Lattice gas on the strained kagome lattice, with a hard core, V₂, V₃, ε_A and ε_B

The infinite strained kagome lattice has sites (1,−1), (1,1) of type A and (2,0) of type B, repeated with periods (4,0) and (2,2), with metric R² = x² + 4y². Each site has an occupation n = 0 or 1, and H = Σ V nᵢnⱼ, counting each pair once, with couplings labelled by symmetry class. No two particles may form a pair of class 1. A particle also costs ε_A on type A and ε_B on type B.

class | R² | example | pairs per site
1 | 4 | (−1,1) to (1,1), A–A | 2/3
2 | 5 | (1,1) to (2,0), A–B | 4/3
3 | 13 | (1,1) to (−2,0), A–B | 4/3

Bound the least energy per site E₀ at each density θ from 0 to close packing, for (V₂, V₃, ε_A, ε_B) = (8, −2, 1, 0), (3, 2, 2, 0) and (5, 1, 0, 1).

With spatial averages θ = ⟨n⟩ and P = ⟨nᵢnⱼ⟩, the energy per site is E = (4/3)V₂P₂ + (4/3)V₃P₃ + (2/3)ε_A θ_A + (1/3)ε_B θ_B. An inequality that holds in every state of a small cluster can be averaged over all the cluster's symmetry images. That makes it a linear constraint on these moments in any configuration, periodic or not. Below, a, b, c, … are the values on a cluster's sites, in order, and brackets give the classes of their pairs. Coexisting domains of two structures attain the chord between their points (θ, E). Kanamori's method proves a chord to be E₀ by writing E minus the chord as a sum of nonnegative terms. Overall θ = (2θ_A + θ_B)/3.

For (8, −2, 1, 0), E = (2/3)θ_A + (32/3)P₂ − (8/3)P₃. A search of periodic cells suggests these structures, with moments (θ_A, θ_B, P₂, P₃):
I: the empty lattice; (0, 0, 0, 0); θ = 0, E = 0
II: particles only where x ≡ 0 mod 3 (9-site cell); (1/3, 1/3, 0, 1/3); θ = 1/3, E = −2/3
III: vacancies only where x + y ≡ 0 mod 4 (3-site cell); (1/2, 1, 1/2, 1/2); θ = 2/3, E = 13/3

On the pair a (−2,0), b (1,1) [types BA; in class 3], L₁ = ⟨b(1−a)⟩ = θ_A − P₃ ≥ 0.
On the triangle a (2,0), b (−1,1), c (1,1) [types BAA; bc excluded; ac in class 2; ab in 3], the integer N = b+c−a has ⟨N⟩ = 2θ_A − θ_B and ⟨N²⟩ = 2θ_A + θ_B − 2P₂ − 2P₃, so N(N−1) ≥ 0 gives L₂ = θ_B − P₂ − P₃ ≥ 0.
Chord I–II is exact, as E + 2θ = 2L₁ + (2/3)L₂ + (34/3)P₂ ≥ 0.
On (−1,1), (1,1), (0,2) [types AAB; ab excluded; ac, bc in 2], (a+b+c−1)(a+b+c−2) ≥ 0 gives L₃ = 1 − 2θ_A − θ_B + 2P₂ ≥ 0.
Chord II–III is exact, as E − (15θ − 17/3) = 2L₁ + (2/3)L₂ + (17/3)L₃ ≥ 0.
On (−1,1), (1,1) [types AA; excluded], L₄ = ⟨(1−a)(1−b)⟩ = 1 − 2θ_A ≥ 0.
Also 2/3 − θ = (1/3)L₄ + (1/3)(1 − θ_B), so III is close-packed.

So at chemical potential μ the ground state has θ = 1/3 for −2 < μ < 15. A linear program at fixed θ also bounds E₀, starting from the range that the one-site moments leave each term alone (Fréchet's inequalities). The table gives its bound at the θ of II and III as larger clusters are admitted, and the worst gap there, relative to |E| = 13/3 of III.

θ | 1/3 | 2/3 | gap
each term alone (Fréchet) | −2/3 | 2/3 | 85%
plus L on ≤ 2 sites | −2/3 | 13/3 | 0
plus L on ≤ 3 sites | −2/3 | 13/3 | 0

For (3, 2, 2, 0), E = (4/3)θ_A + 4P₂ + (8/3)P₃. The candidates are:
I: θ = 0, E = 0
IV: vacancies on type A and particles on type B; (0, 1, 0, 0); θ = 1/3, E = 0
III: θ = 2/3, E = 4

Chord I–IV is exact, as E = (4/3)θ_A + 4P₂ + (8/3)P₃ ≥ 0.
On the sites of L₂, (a+b+c−1)(a+b+c−2) ≥ 0 gives L₅ = 1 − 2θ_A − θ_B + P₂ + P₃ ≥ 0.
Chord IV–III is exact, as E − (12θ − 4) = (2/3)L₃ + (8/3)L₅ + (2/3)(1 − θ_B) ≥ 0.
So θ = 1/3 for 0 < μ < 12.

For (5, 1, 0, 1), E = (1/3)θ_B + (20/3)P₂ + (4/3)P₃. The candidates are:
I: θ = 0, E = 0
V: particles only where x − y ≡ 0 mod 4 (3-site cell); (1/2, 0, 0, 0); θ = 1/3, E = 0
III: θ = 2/3, E = 13/3

Chord I–V is exact, as E = (1/3)θ_B + (20/3)P₂ + (4/3)P₃ ≥ 0.
Chord V–III is exact, as E − (13θ − 13/3) = (8/3)L₃ + (1/3)L₄ + (4/3)L₅ ≥ 0.
So θ = 1/3 for 0 < μ < 13.

The searches whose results were kept took 0.6 s.